Raising a lower bound with cutting planes, one fixed square at a time: two C–N π bonds of cyanogen with its C3–N4 bond stretched to 1.30 Å

Cyanogen (C₂N₂, SMILES N#CC#N, with its heavy atoms numbered from the left), with its C3–N4 bond stretched from 1.15 to 1.30 Å. It lies along z. We keep 4 electrons in 4 atom-centred combinations of RHF/6-31G* orbitals, and freeze the other 22. They are 1 = py(C3), 2 = py(N4), 3 = px(C3), 4 = px(N4).

Let a_p and b_p remove an up and a down electron from orbital p, and E_pq = a_p†a_q + b_p†b_q. Then H = Σ h_pq E_pq + ½ Σ (pq|rs) (E_pq E_rs − δ_qr E_ps) is defined by these rounded integrals, with h_pq = h_qp and (pq|rs) = (qp|rs) = (rs|pq). Any others are set to zero. That can drop small repulsion integrals, apart from their mean field, which we add to h. With that and the rounding, this H is only a model of the active space. Energies are in millihartree.
h11 = −1650, h22 = −1826, h33 = −1650, h44 = −1826, h12 = −146, h34 = −146
(11|11) = 617, (11|22) = 353, (11|33) = 553, (11|44) = 345, (22|22) = 716, (22|33) = 345, (22|44) = 643, (33|33) = 617, (33|44) = 353, (44|44) = 716
(12|12) = 6, (13|13) = 32, (24|24) = 36, (34|34) = 6
(11|12) = −10, (11|34) = −9, (22|12) = −15, (22|34) = −13, (33|12) = −9, (33|34) = −10, (44|12) = −13, (44|34) = −15
(12|34) = 4, (13|24) = 4

E₀ is the lowest energy of this finite-basis H for 4 electrons with total spin 0. ⟨H⟩ is linear in the moments γ_pq = ⟨E_pq⟩ and Γ(pq|rs) = ⟨E_pq E_rs⟩ − δ_qr γ_ps, the spin-free one- and two-electron reduced density matrices (RDMs). As H is real, we can take the state to be real, with γ_pq = γ_qp and Γ(pq|rs) = Γ(rs|pq) = Γ(qp|sr). Minimizing ⟨H⟩ over all values of the moments that meet a chosen set of necessary conditions is a semidefinite program, and gives a lower bound (the variational 2-RDM method, or bootstrap).

Our operators are the excitations E_pq, the triplet excitations M_pq = √6 b_p†a_q, the singlet pairs S_pq = b_q a_p + b_p a_q, the triplet pairs T_pq = √6 a_q a_p, the hole pairs S† and T†, and c_p = √2 a_p and c†. The square roots only clear fractions. Averaging a state over all directions of its spin leaves γ and Γ unchanged, so we always do so, for trial states too. Then γ and Γ determine the averages of our operators' products, through ⟨a_p†a_q⟩ = γ_pq/2, ⟨a_p†b_r†b_s a_q⟩ = [2Γ(pq|rs) + Γ(ps|rq)]/6 and ⟨a_p†a_r†a_s a_q⟩ = [Γ(pq|rs) − Γ(ps|rq)]/6, and the same with a and b exchanged.

The N-representability conditions that we impose are:
- Sum rules, two for the number of electrons and one for the total spin: Σ γ_pp = 4, Σ_r Γ(pq|rr) = 3γ_pq and Σ_r Γ(pr|rq) = 0.
- The square O†O has ⟨O†O⟩ ≥ 0 for every real combination O of the operators in a chosen basis, so that their moment matrix ⟨A†B⟩ is positive semidefinite. It has a block for each type of operator, and the constant 1 counts as type E. Complete blocks give the P (S, T), Q (S†, T†) and G (E, M) conditions.

For a cubic operator O, the three-body terms cancel in the anticommutator {O†, O} = O†O + OO†, which we take as its square. So ⟨{O†, O}⟩ ≥ 0 is one more condition on the same moments (Erdahl). Cubic operators in the basis get blocks of their own, with entries ⟨{A†, B}⟩. The blocks Ec and Ma hold the products E_pq c_r (spin 1/2) and M_pq a_r (spin 3/2), and if complete they give the T2 condition. Sc and Ta hold S_pq c_r (spin 1/2) and T_pq a_r (spin 3/2), and give T1. Not all are independent, as S_pq c_r + S_qr c_p + S_rp c_q = 0.

This H is small enough to diagonalize, so we do that first. To make a trial state, we take the main kets of the exact lowest state, and optimize and round their amplitudes. This trial state, which we don't normalize, gives an upper bound. In its kets, pq creates the singlet pair a_p†b_q† + a_q†b_p†, and pp creates a_p†b_p†.
ψ = 100|12 34⟩ + 72|11 44⟩ + 72|22 33⟩ + 69|12 44⟩ + 69|22 34⟩ + 59|11 34⟩ + 59|12 33⟩ + 33|22 44⟩ + 23|11 33⟩ + 11|13 24⟩ − 7|11 22⟩ − 7|33 44⟩
Its energy is U ≈ −4873.104, and its correlation energy, counted from the determinant of its most occupied natural orbitals, is 92. The orbitals hold 0.96, 1.04, 0.96 and 1.04 electrons. By the gap we mean U minus the lower bound, and by a gain or loss a rise or fall of the lower bound. We also use E₀ to judge our progress and decide when to stop.

We start with every linear and quadratic operator in the basis. The bound is then −4876.80.

Instead of enlarging the basis, we now add cutting planes: single conditions ⟨{O†, O}⟩ ≥ 0, in which O has up to 5 terms with fixed coefficients. The most violated cut on a few operators is the lowest eigenvector of their moment matrix at the minimizer. We also try 1 − θ times that matrix plus θ times the trial state's, which favours an O that nearly annihilates ψ. The eigenvectors are scaled and rounded to integers.

If the square averages to −v at the minimizer and to s in ψ, then moving the minimizer a fraction v/(v + s) of the way to ψ satisfies the cut. So its gain has the ceiling gap × v/(v + s). At each step we search the cubic operators for small sets that give a violated cut, and shortlist up to ten by cheap estimates that use ψ. We make their cuts for θ = 0, 0.5, 0.8 and 0.95, and discard any that the minimizer satisfies. We try the rest by solving again, and keep the best. Those that we show or work through are picked afterwards: the winner, and a random sample that favours cuts from the same set. Choices are made before rounding, and ties or very near ties are broken arbitrarily. Gains, losses and computed bounds follow from the rounded gaps, so a very small gain or loss shows as zero. Moments, matrix entries, weights and other diagnostics are each rounded from unrounded values, so they can disagree in the last digits, or show as zero when small. Numbers are computed in floating point unless they are called proved. Proved bounds are rounded outwards, and the windows between them come from the printed numbers, as do percentages. By the minimizer we mean the optimal moments, taken near their analytic centre if they aren't unique.

The dual solution is a certificate: it writes ⟨H⟩ as the bound plus nonnegative terms, such as weighted squares. A term's slack is its value in ψ, so the slacks add up to the gap and show where the bound, or ψ, falls short. In a tight certificate, an operator's square can therefore have a large weight only if the operator nearly annihilates ψ. A certificate's split into squares isn't unique, so squares that we quote in different places can come from different splits.

Step 1. The gap is 3.70. We try 11 cuts, and show 7.
Slack in each block or other part of the certificate, leaving out any that rounds to zero: E 3.27, M 0.11, S 0.11, S† 0.11, T 0.05, T† 0.05.
Terms with most slack, taking at most one from each block: the square of E22 + E44 − 0.26 E21 − 2.03 + … with weight 311 has 1.6.
The minimizer has Γ(14|32) = −0.331 (−0.354 in ψ; coefficient 0 in ⟨H⟩) and Γ(44|44) = 0.383 (0.391 in ψ). For A = S23c4, B = S44c1, C = S33c1 and D = S34c1,
⟨{A†, A}⟩ = 4 − 2γ22 − 2γ33 − 2γ44 + 2Γ(22|33) + Γ(22|44) + 2Γ(23|32) + Γ(33|44) = 0.847
⟨{A†, B}⟩ = −2Γ(12|43) − 2Γ(13|42) = −1.2213, ⟨{B†, B}⟩ = 8 − 4γ11 − 8γ44 + 4Γ(11|44) + 4Γ(44|44) = 1.8324
⟨{A†, C}⟩ = 2Γ(14|32) = −0.6613, ⟨{B†, C}⟩ = 4Γ(34|34) = 1.150, ⟨{C†, C}⟩ = 8 − 4γ11 − 8γ33 + 4Γ(11|33) + 4Γ(33|33) = 0.914
⟨{A†, D}⟩ = γ12 − Γ(12|33) − Γ(13|32) + Γ(14|42) = 0.009, ⟨{B†, D}⟩ = −4γ34 + 2Γ(11|34) + 4Γ(34|44) = 0.026, ⟨{C†, D}⟩ = −4γ34 + 2Γ(11|34) + 4Γ(33|34) = −0.185, ⟨{D†, D}⟩ = 4 − 2γ11 − 2γ33 − 2γ44 + Γ(11|33) + Γ(11|44) + 2Γ(33|44) + 2Γ(34|43) = 2.60
In ψ, these entries are 0.8106; −1.1943, 1.835; −0.7078, 1.2004, 0.972; 0.008, 0.022, −0.184, 2.57.
θ | O | ⟨{O†, O}⟩ | in ψ | ceiling | gain
0 | 13A + 13B − 7C − D | −5.0 | 0.62 | 3.3 | 0.45
0.5 | 19A + 18B − 9C − D | −10 | 0.3 | 3.6 | 0.63
0.8 | 20A + 19B − 9C − D | −11 | 0.1 | 3.7 | 0.59
0.95 | 5 M13a4 + 3 M11a2 | −0.13 | 0.001 | 3.7 | 0.17
0.5 | 2 M23a4 + M21a2 | −0.022 | 0.0013 | 3.5 | 0.15
0.5 | 2 M31a2 + M33a4 | −0.022 | 0.0013 | 3.5 | 0.15
0 | 2 M41a2 + M43a4 | −0.022 | 0.0013 | 3.5 | 0.15
We keep the square of 19 S23c4 + 18 S44c1 − 9 S33c1 − S34c1. To see why S23c4 and S44c1 go together, note that S23c4|12 34⟩ = −0.5 S44c1|11 44⟩ and S23c4|13 24⟩ = −0.5 S44c1|11 44⟩. In ψ, |12 34⟩, |13 24⟩ and |11 44⟩ have amplitudes 100, 11 and 72, so they cancel in S23c4 + 0.77 S44c1. Its square averages to 0.059 in ψ, against 0.81 for S23c4 alone.

Step 2. The gap is 3.07. We try 17 cuts, and show 5.
The minimizer has Γ(11|11) = 0.306 (0.314 in ψ) and γ22 = 1.044 (1.038 in ψ). For A = S11c2, B = S33c2 and C = S44c2,
⟨{A†, A}⟩ = 8 − 8γ11 − 4γ22 + 4Γ(11|11) + 4Γ(11|22) = 0.0017
⟨{A†, B}⟩ = 4Γ(13|13) = −0.0985, ⟨{B†, B}⟩ = 8 − 4γ22 − 8γ33 + 4Γ(22|33) + 4Γ(33|33) = 1.896
⟨{A†, C}⟩ = 4Γ(14|14) = −0.019, ⟨{B†, C}⟩ = 4Γ(34|34) = 1.164, ⟨{C†, C}⟩ = 8 − 4γ22 − 8γ44 + 4Γ(22|44) + 4Γ(44|44) = 0.926
In ψ, these entries are 0.009663; −0.09939, 1.835; −0.03865, 1.2004, 0.9722.
θ | O | ⟨{O†, O}⟩ | in ψ | ceiling | gain
0 | 6A + B − C | −0.40 | 0.025 | 2.89 | 0.06
0.95 | 7A + B − C | −0.54 | 0.030 | 2.91 | 0.07
0.8 | 5 M13a4 + 3 M11a2 | −0.10 | 0.001 | 3.0 | 0.03
0.95 | 7 M31a2 + M12a3 + M21a3 | −0.41 | 0.022 | 2.91 | 0.08
0 | 7 S33c4 + 3 S11c4 − 2 S22c4 + 2 S23c1 | −0.86 | 0.10 | 2.75 | 0.08
We keep the square of 7 M31a2 + M12a3 + M21a3.

Step 3. The gap is 2.989. We try 22 cuts, and show 5.
The minimizer has γ44 = 1.029 (1.038 in ψ) and Γ(24|42) = −0.544 (−0.556 in ψ; coefficient 36 in ⟨H⟩). For A = M41a2, B = M12a4 and C = M21a4,
⟨{A†, A}⟩ = 3γ44 + Γ(11|22) − 2Γ(11|44) − Γ(12|21) − Γ(14|41) − 2Γ(22|44) − Γ(24|42) = 0.0052
⟨{A†, B}⟩ = 3Γ(14|14) = −0.0027, ⟨{B†, B}⟩ = 3γ11 − 2Γ(11|22) − 2Γ(11|44) − Γ(12|21) − Γ(14|41) + Γ(22|44) − Γ(24|42) = 0.687
⟨{A†, C}⟩ = −3Γ(24|24) = 0.074, ⟨{B†, C}⟩ = −3Γ(12|12) = −0.867, ⟨{C†, C}⟩ = 3γ22 − 2Γ(11|22) + Γ(11|44) − Γ(12|21) − Γ(14|41) − 2Γ(22|44) − Γ(24|42) = 1.43
In ψ, these entries are 0.00725; −0.029, 0.7291; 0.07454, −0.9003, 1.376.
θ | O | ⟨{O†, O}⟩ | in ψ | ceiling | gain
0 | 15A − 4B − 3C | −2.1 | 0.85 | 2.13 | 0.090
0.5 | 6A − B − C | −0.29 | 0.019 | 2.81 | 0.107
0.95 | 7A − B − C | −0.36 | 0.022 | 2.82 | 0.118
0.8 | 22 M41a2 − 16 M21a4 − 8 M11a3 − 8 M12a4 − M22a4 | −12 | 0.2 | 2.94 | 0.176
0.5 | 18 S44c3 + 11 S22c3 + 9 S14c2 − 7 S11c3 − S12c3 | −11 | 0.6 | 2.83 | 0.192
We keep the square of 18 S44c3 + 11 S22c3 + 9 S14c2 − 7 S11c3 − S12c3. Note that S14c2|12 34⟩ = −0.5 S22c3|22 33⟩ and S14c2|13 24⟩ = −0.5 S22c3|22 33⟩. In ψ, |12 34⟩, |13 24⟩ and |22 33⟩ have amplitudes 100, 11 and 72, so they cancel in S14c2 + 0.77 S22c3. Its square averages to 0.059 in ψ, against 0.81 for S14c2 alone.

Step 4. The gap is 2.797. We try 22 cuts, and show 8.
The minimizer has Γ(22|44) = 0.947 (0.968 in ψ) and γ22 = 1.047 (1.038 in ψ). For A = S24c1, B = S14c2 and C = S11c3,
⟨{A†, A}⟩ = 4 − 2γ11 − 2γ22 − 2γ44 + Γ(11|22) + Γ(11|44) + 2Γ(22|44) + 2Γ(24|42) = 0.51453
⟨{A†, B}⟩ = −2 + γ11 + γ22 + γ44 − Γ(11|44) + Γ(12|21) − Γ(14|41) − Γ(22|44) − Γ(24|42) = 0.6295, ⟨{B†, B}⟩ = 4 − 2γ11 − 2γ22 − 2γ44 + Γ(11|22) + 2Γ(11|44) + 2Γ(14|41) + Γ(22|44) = 0.7782
⟨{A†, C}⟩ = −2Γ(12|34) − 2Γ(14|32) = −0.5927, ⟨{B†, C}⟩ = 2Γ(14|32) = −0.650, ⟨{C†, C}⟩ = 8 − 8γ11 − 4γ33 + 4Γ(11|11) + 4Γ(11|33) = 0.915
In ψ, these entries are 0.5031; 0.6300, 0.8106; −0.6167, −0.7078, 0.972.
θ | O | ⟨{O†, O}⟩ | in ψ | ceiling | gain
0 | 6A − 4B + C | −0.24 | 0.075 | 2.13 | 0.016
0.5 | 11A − 7B + 2C | −0.77 | 0.15 | 2.34 | 0.014
0.95 | 16A − 10B + 3C | −1.6 | 0.27 | 2.39 | 0.012
0.5 | 2 M11a2 + 2 M31a4 + M21a2 + M41a3 + M42a4 | −0.052 | 0.0092 | 2.38 | 0.039
0 | 16 M12a3 − 14 M33a4 + 9 M22a4 + 7 M21a3 + M21a4 | −3.2 | 1.4 | 1.95 | 0.057
0.8 | 9 M43a4 + 2 M12a4 + 2 M21a4 − 2 M33a4 | −0.38 | 0.033 | 2.57 | 0.018
0.8 | 14 S14c2 − 14 S24c1 − 5 S11c3 + 5 S22c3 + S23c1 | −2.4 | 0.03 | 2.76 | 0.014
0.95 | 30 S23c1 + 28 S11c4 − 13 S22c4 − 3 S24c1 | −3.8 | 0.23 | 2.64 | 0.012
We keep the square of 16 M12a3 − 14 M33a4 + 9 M22a4 + 7 M21a3 + M21a4. Note that M12a3|22 33⟩ = −M22a4|12 34⟩. These kets have amplitudes 72 and 100 in ψ, so they cancel in M12a3 + 0.72 M22a4. Its square averages to 0.048 in ψ, against 1.4 for M12a3 alone.

Step 5. The gap is 2.740. We try 22 cuts, and show 7.
Slack by part: E 1.44, M 0.28, S 0.34, S† 0.55, T 0.02, T† 0.02, cuts 0.09.
The minimizer has Γ(11|44) = 1.116 (1.107 in ψ) and γ11 = 0.957 (0.962 in ψ). For A = M13a4 and B = M11a2,
⟨{A†, A}⟩ = 3γ11 − 2Γ(11|33) − 2Γ(11|44) − Γ(13|31) − Γ(14|41) + Γ(33|44) − Γ(34|43) = 0.0037
⟨{A†, B}⟩ = Γ(13|24) − Γ(14|23) = −0.0101, ⟨{B†, B}⟩ = 3γ11 − 3Γ(11|11) − Γ(11|22) − 2Γ(12|21) = 0.0165
In ψ, these entries are 0.007247; −0.01139, 0.0179.
θ | O | ⟨{O†, O}⟩ | in ψ | ceiling | gain
0 | 2A + B | −0.0091 | 0.0013 | 2.40 | 0.008
0.5 | 5A + 3B | −0.062 | 0.0006 | 2.71 | 0.012
0.95 | 8A + 5B | −0.16 | <0.001 | 2.74 | 0.013
0.8 | 25 M12a3 − 17 M11a4 + 12 M31a2 + 8 M21a3 + M22a3 | −4.1 | 0.14 | 2.65 | 0.009
0.5 | 5 M23a4 + 3 M21a2 | −0.074 | 0.0006 | 2.72 | 0.020
0 | 6 S11c2 + 6 S13c4 + 4 S33c2 − S44c2 | −0.42 | 0.075 | 2.32 | 0.034
0 | 16 S13c4 + 9 S33c2 − S44c2 | −0.75 | 0.028 | 2.64 | 0.017
We keep the square of 6 S11c2 + 6 S13c4 + 4 S33c2 − S44c2. Note that (S13c4)†|12 34⟩ = −0.5 (S33c2)†|11 44⟩ and (S13c4)†|13 24⟩ = (S33c2)†|11 44⟩. In ψ, |12 34⟩, |13 24⟩ and |11 44⟩ have amplitudes 100, 11 and 72, so they cancel in the adjoint of S13c4 + 0.54 S33c2. Its square averages to 0.0013 in ψ, against 0.50 for S13c4 alone.

Step 6. The gap is 2.706. We try 23 cuts, and show 7.
The minimizer has Γ(11|33) = 0.799 (0.814 in ψ) and Γ(13|24) = 0.020 (0.027 in ψ; coefficient 8 in ⟨H⟩). For A = S13c2, B = S33c4, C = S23c1 and D = S22c4,
⟨{A†, A}⟩ = 4 − 2γ11 − 2γ22 − 2γ33 + Γ(11|22) + 2Γ(11|33) + 2Γ(13|31) + Γ(22|33) = 0.5056
⟨{A†, B}⟩ = 2Γ(13|24) = 0.04055, ⟨{B†, B}⟩ = 8 − 8γ33 − 4γ44 + 4Γ(33|33) + 4Γ(33|44) = 0.0042
⟨{A†, C}⟩ = −2 + γ11 + γ22 + γ33 − Γ(11|33) + Γ(12|21) − Γ(13|31) − Γ(22|33) − Γ(23|32) = 0.6309, ⟨{B†, C}⟩ = 2Γ(14|23) = 0.0605, ⟨{C†, C}⟩ = 4 − 2γ11 − 2γ22 − 2γ33 + Γ(11|22) + Γ(11|33) + 2Γ(22|33) + 2Γ(23|32) = 0.8068
⟨{A†, D}⟩ = −2Γ(12|34) − 2Γ(14|32) = −0.5936, ⟨{B†, D}⟩ = 4Γ(23|23) = −0.027, ⟨{C†, D}⟩ = 2Γ(14|32) = −0.662, ⟨{D†, D}⟩ = 8 − 8γ22 − 4γ44 + 4Γ(22|22) + 4Γ(22|44) = 0.92
In ψ, these entries are 0.5031; 0.05384, 0.00966; 0.6300, 0.07661, 0.8106; −0.6167, −0.0387, −0.7078, 0.972.
θ | O | ⟨{O†, O}⟩ | in ψ | ceiling | gain
0 | 7A + 7B − 5C + D | −0.42 | 0.078 | 2.28 | 0.011
0.5 | 9B + 8A − 6C + D | −0.64 | 0.063 | 2.46 | 0.016
0.8 | 15B + 11A − 9C + D | −1.4 | 0.03 | 2.65 | 0.028
0.95 | 40B + 20A − 19C + D | −6.2 | 0.32 | 2.57 | 0.030
0.95 | 8 M13a4 + 5 M11a2 | −0.16 | <0.001 | 2.71 | 0.019
0.95 | 40 M31a2 + 28 M33a4 − M12a3 − M21a3 | −5.3 | 0.06 | 2.68 | 0.026
0.8 | 5 M41a2 + 3 M43a4 | −0.069 | 0.0006 | 2.68 | 0.015
We keep the square of 40 S33c4 + 20 S13c2 − 19 S23c1 + S22c4. Note that (S13c2)†|12 34⟩ = (S23c1)†|12 34⟩ and (S13c2)†|13 24⟩ = −2 (S23c1)†|12 34⟩. In ψ, |12 34⟩ and |13 24⟩ have amplitudes 100 and 11, so they cancel in the adjoint of S13c2 − 0.78 S23c1. Its square averages to 0.013 in ψ, against 0.50 for S13c2 alone.

Step 7. The gap is 2.676. We try 12 cuts, and show 6.
The minimizer has Γ(11|22) = 0.6469 (0.6503 in ψ) and Γ(23|23) = −0.005 (−0.010 in ψ; coefficient 0 in ⟨H⟩). For A = S22c1, B = S33c1, C = S44c1 and D = S14c3,
⟨{A†, A}⟩ = 8 − 4γ11 − 8γ22 + 4Γ(11|22) + 4Γ(22|22) = 0.0059
⟨{A†, B}⟩ = 4Γ(23|23) = −0.021, ⟨{B†, B}⟩ = 8 − 4γ11 − 8γ33 + 4Γ(11|33) + 4Γ(33|33) = 0.925
⟨{A†, C}⟩ = 4Γ(24|24) = −0.0942, ⟨{B†, C}⟩ = 4Γ(34|34) = 1.165, ⟨{C†, C}⟩ = 8 − 4γ11 − 8γ44 + 4Γ(11|44) + 4Γ(44|44) = 1.908
⟨{A†, D}⟩ = −2Γ(23|24) = −0.0074, ⟨{B†, D}⟩ = 2γ34 − 2Γ(11|34) − 2Γ(13|41) − 2Γ(33|34) = 0.104, ⟨{C†, D}⟩ = 2γ34 + 2Γ(13|41) − 2Γ(34|44) = −0.03, ⟨{D†, D}⟩ = 4 − 2γ11 − 2γ33 − 2γ44 + Γ(11|33) + 2Γ(11|44) + 2Γ(14|41) + Γ(33|44) = 0.79
In ψ, these entries are 0.009663; −0.03865, 0.9722; −0.09939, 1.2004, 1.835; −0.00345, 0.10, −0.019, 0.81.
θ | O | ⟨{O†, O}⟩ | in ψ | ceiling | gain
0 | 25A − 5B + 4C + D | −3.7 | 1.0 | 2.11 | 0.017
0.5 | 25A − 4B + 4C + D | −3.6 | 0.08 | 2.62 | 0.019
0.8 | 30A − 5B + 5C + D | −5.1 | 0.05 | 2.65 | 0.018
0.95 | 32A − 5B + 5C + D | −5.8 | 0.02 | 2.67 | 0.019
0.5 | 19 S13c2 + 10 S11c4 | −0.72 | 0.29 | 1.91 | 0.006
0.5 | 19 S13c4 + 10 S33c2 | −0.77 | 0.29 | 1.94 | 0.007
We keep the square of 32 S22c1 − 5 S33c1 + 5 S44c1 + S14c3.

With 7 cuts, the bound is −4875.761 and the gap is 2.657. We stop here, because our limited search finds no candidate that gains much, though a wider one might. These are the cuts' weights in the final certificate, and what each is now worth:
step | gain when added | weight now | loss if removed now
1 | 0.63 | 0.053 | 0.243
2 | 0.08 | 0.40 | 0.110
3 | 0.192 | 0.018 | 0.100
4 | 0.057 | 0.051 | 0.100
5 | 0.034 | 0.12 | 0.058
6 | 0.030 | 0.0089 | 0.048
7 | 0.019 | 0.0064 | 0.019
Putting the cuts' terms into the basis instead (25 more operators), so that the solver can choose the coefficients, leaves a gap of 2.556.

For comparison, we can always take the most violated cut that we find, with θ = 0. To offset the factors √6, we divide the violations in blocks Ma and Ta by 1.5 before comparing them. That gives these cuts and gaps: 13 S11c4 + 13 S23c1 − 7 S22c4 + S12c4 → 3.26; 11 S22c1 + 8 S44c1 + 7 S23c4 − 5 S33c1 − S33c2 → 3.15; 9 S11c2 + 7 S14c3 + 7 S33c2 − 4 S44c2 − S24c3 → 2.947; 4 S22c3 − 3 S44c3 − 2 S12c4 + 2 S14c2 − S11c3 → 2.874; 17 S14c2 − 16 S24c1 − 7 S11c3 + 7 S22c3 − S11c4 → 2.860; 22 S22c3 + 16 S44c3 − 14 S12c4 − 9 S11c3 + 2 S23c1 → 2.816; 7 S22c1 − 2 S23c4 − S44c1 → 2.784. After as many cuts, the search above had 2.657.

Completing every cubic block would leave a gap of 1.155.

The sum-of-squares certificate for the conditions that we chose, rounded to rational numbers and verified in exact arithmetic, proves E₀ ≥ −4875.762.

With the trial state, we have proved −4875.762 ≤ E₀ ≤ −4873.104, a window of 2.658, or 2.9% of ψ's correlation energy. Our earlier diagonalization gave E₀ ≈ −4873.117, so the lower bound is off by 2.645 and the upper by 0.013.